Excited levels of a potential that changes its power, bounded by tangent power laws

In the continuum in three dimensions, H = −∇² + V(r) (ħ = 1, mass ½), with V(r) = 4√(1 + r). A level (n,ℓ) has n radial nodes and angular momentum ℓ. Bound (0,5), (1,4), (2,2), (3,1), (0,6), (2,3), (4,0), (0,12) and (8,1), with errors relative to each level's kinetic energy.

Bounds are rounded outwards (lower ones down, upper ones up). Errors and gaps come from the printed numbers.

Here V′ = 2/√(1 + r) is positive, and V″ = −1/(1 + r)^(3/2). If V is a convex function of h(r), each tangent c + a h lies below V and bounds every level from below, by min–max. Concavity gives upper bounds. Any contact radius t is valid. The tables round the best t, and give the tangent's a and c, the level in the potential a h, and the bound that results. Errors are measured from the middle of the node count's intervals, in the last table.

For h = −1/r, rV″ + 2V′ = (4 + 3r)/(1 + r)^(3/2) is positive, so V is convex in h. Then a = 2t²/√(1 + t) and c = 2(2 + 3t)/√(1 + t). The Coulomb levels give E ≥ c − 0.25a²/N², with N = n + ℓ + 1. This is best where t³V′ = 2t³/√(1 + t) equals 2N².
level | N | t | a | c | level of a h | lower | error
(0,5) | 6 | 4.4 | 16.662 | 13.082 | −1.928 | 11.15 | 10%
(1,4) | 6 | 4.4 | 16.662 | 13.082 | −1.928 | 11.15 | 29%
(2,2) | 5 | 3.8 | 13.182 | 12.232 | −1.738 | 10.49 | 54%
(3,1) | 5 | 3.8 | 13.182 | 12.232 | −1.738 | 10.49 | 72%
(0,6) | 7 | 4.9 | 19.77 | 13.751 | −1.994 | 11.75 | 8.8%
(2,3) | 6 | 4.4 | 16.662 | 13.082 | −1.928 | 11.15 | 46%
(4,0) | 5 | 3.8 | 13.182 | 12.232 | −1.738 | 10.49 | 89%
(0,12) | 13 | 8 | 42.67 | 17.333 | −2.693 | 14.64 | 4.6%
(8,1) | 10 | 6.5 | 30.855 | 15.701 | −2.380 | 13.32 | 84%

For h = r², rV″ − V′ = −(2 + 3r)/(1 + r)^(3/2) is negative, so V is concave in h. Then a = 1/(t√(1 + t)) and c = (4 + 3t)/√(1 + t). The oscillator gives E ≤ c + M√a, with M = 4n + 2ℓ + 3. This is best where t³V′ = 2t³/√(1 + t) equals 0.5M².
level | M | t | a | c | level of a h | upper | error
(0,5) | 13 | 4.6 | 0.09186 | 7.522 | 3.940 | 11.47 | 6.5%
(1,4) | 15 | 5.2 | 0.07723 | 7.872 | 4.169 | 12.05 | 16%
(2,2) | 15 | 5.2 | 0.07723 | 7.872 | 4.169 | 12.05 | 25%
(3,1) | 17 | 5.7 | 0.06778 | 8.152 | 4.426 | 12.58 | 30%
(0,6) | 15 | 5.2 | 0.07723 | 7.872 | 4.169 | 12.05 | 5.8%
(2,3) | 17 | 5.7 | 0.06778 | 8.152 | 4.426 | 12.58 | 23%
(4,0) | 19 | 6.2 | 0.06011 | 8.423 | 4.658 | 13.09 | 32%
(0,12) | 27 | 8.2 | 0.04020613 | 9.42914 | 5.41390 | 14.844 | 3.0%
(8,1) | 37 | 10.5 | 0.028084 | 10.468 | 6.201 | 16.67 | 32%

For h = √r, rV″ + V′/2 = 1/(1 + r)^(3/2) is positive, so V is convex in h. Then a = 4√t/√(1 + t) and c = 4/√(1 + t). By scaling, E ≥ c + ε a^(4/5), where ε is a node-count bound for −∇² + √r.
level | ε | t | a | c | level of a h | lower | error
(0,5) | 3.4424 | 4.5 | 3.618136 | 1.70561 | 9.63051 | 11.3361 | 0.47%
(1,4) | 3.5727 | 4.9 | 3.64529 | 1.6468 | 10.0550 | 11.701 | 1.3%
(2,2) | 3.5024 | 4.7 | 3.632215 | 1.6754 | 9.8289 | 11.504 | 2.5%
(3,1) | 3.6473 | 5.1 | 3.657465 | 1.61955 | 10.29238 | 11.911 | 3.1%
(0,6) | 3.6515 | 5.1 | 3.657465 | 1.61955 | 10.30423 | 11.9237 | 0.37%
(2,3) | 3.7027 | 5.2 | 3.66324 | 1.6064 | 10.4619 | 12.068 | 1.9%
(4,0) | 3.7933 | 5.5 | 3.679465 | 1.5689 | 10.7559 | 12.324 | 3.5%
(0,12) | 4.6425 | 8.1 | 3.773825 | 1.32599 | 13.43313 | 14.7591 | 0.14%
(8,1) | 4.9579 | 9.2 | 3.79886 | 1.2524 | 14.4218 | 15.674 | 2.3%

For h = r, V″ = −1/(1 + r)^(3/2) is negative, so V is concave in h. Then a = 2/√(1 + t) and c = 2(2 + t)/√(1 + t). By scaling, E ≤ c + ε a^(2/3), where ε is a node-count bound for −∇² + r.
level | ε | t | a | c | level of a h | upper | error
(0,5) | 6.4931 | 4.6 | 0.84515 | 5.5780 | 5.8042 | 11.383 | 2.0%
(1,4) | 6.9993 | 5 | 0.8165 | 5.715 | 6.114 | 11.83 | 5.1%
(2,2) | 6.8689 | 4.9 | 0.8234 | 5.681 | 6.034 | 11.72 | 8.6%
(3,1) | 7.4057 | 5.3 | 0.7968 | 5.817 | 6.365 | 12.19 | 10%
(0,6) | 7.156 | 5.1 | 0.80978 | 5.7494 | 6.2170 | 11.967 | 1.7%
(2,3) | 7.5047 | 5.4 | 0.79057 | 5.850 | 6.416 | 12.27 | 7.7%
(4,0) | 7.9442 | 5.8 | 0.76696 | 5.982 | 6.656 | 12.64 | 11%
(0,12) | 10.645 | 8.1 | 0.662994 | 6.69623 | 8.09379 | 14.791 | 1.1%
(8,1) | 12.4 | 9.7 | 0.61142 | 7.154 | 8.933 | 16.09 | 12%

A validated node count gives the true levels. They are shown with the gap between the best bounds above, the uncertified kinetic energy and mean radius, and the local power 1 + rV″/V′ there:
level | E between | envelope gap | ⟨T⟩ | ⟨r⟩ | power
(0,5) | 11.34507 and 11.34508 | 2.4% | 1.93 | 4.59 | 0.59
(1,4) | 11.7271 and 11.7272 | 6.4% | 2.01 | 5.03 | 0.58
(2,2) | 11.5522 and 11.5523 | 11% | 1.96 | 4.94 | 0.58
(3,1) | 11.9748 and 11.9749 | 14% | 2.05 | 5.40 | 0.58
(0,6) | 11.93134 and 11.93135 | 2.1% | 2.06 | 5.14 | 0.58
(2,3) | 12.1083 and 12.1084 | 9.7% | 2.09 | 5.47 | 0.58
(4,0) | 12.4000 and 12.4001 | 15% | 2.15 | 5.87 | 0.57
(0,12) | 14.76274 and 14.76275 | 1.2% | 2.69 | 8.16 | 0.55
(8,1) | 15.7400 and 15.7401 | 14% | 2.88 | 9.88 | 0.55

Of the eight steps between these levels in order of energy, the envelopes prove (0,5) < (2,2), (1,4) < (0,6), (2,3) < (4,0), (4,0) < (0,12) and (0,12) < (8,1). Convexity in −1/r itself (Baumgartner–Grosse–Martin) puts (1,4) above (0,5), (2,3) above (1,4), (3,1) above (2,2) and (4,0) above (3,1), in fact by 0.38, 0.38, 0.42 and 0.43. Concavity in r² puts (2,2) below (1,4), (1,4) below (0,6) and (3,1) below (2,3), in fact by 0.17, 0.20 and 0.13.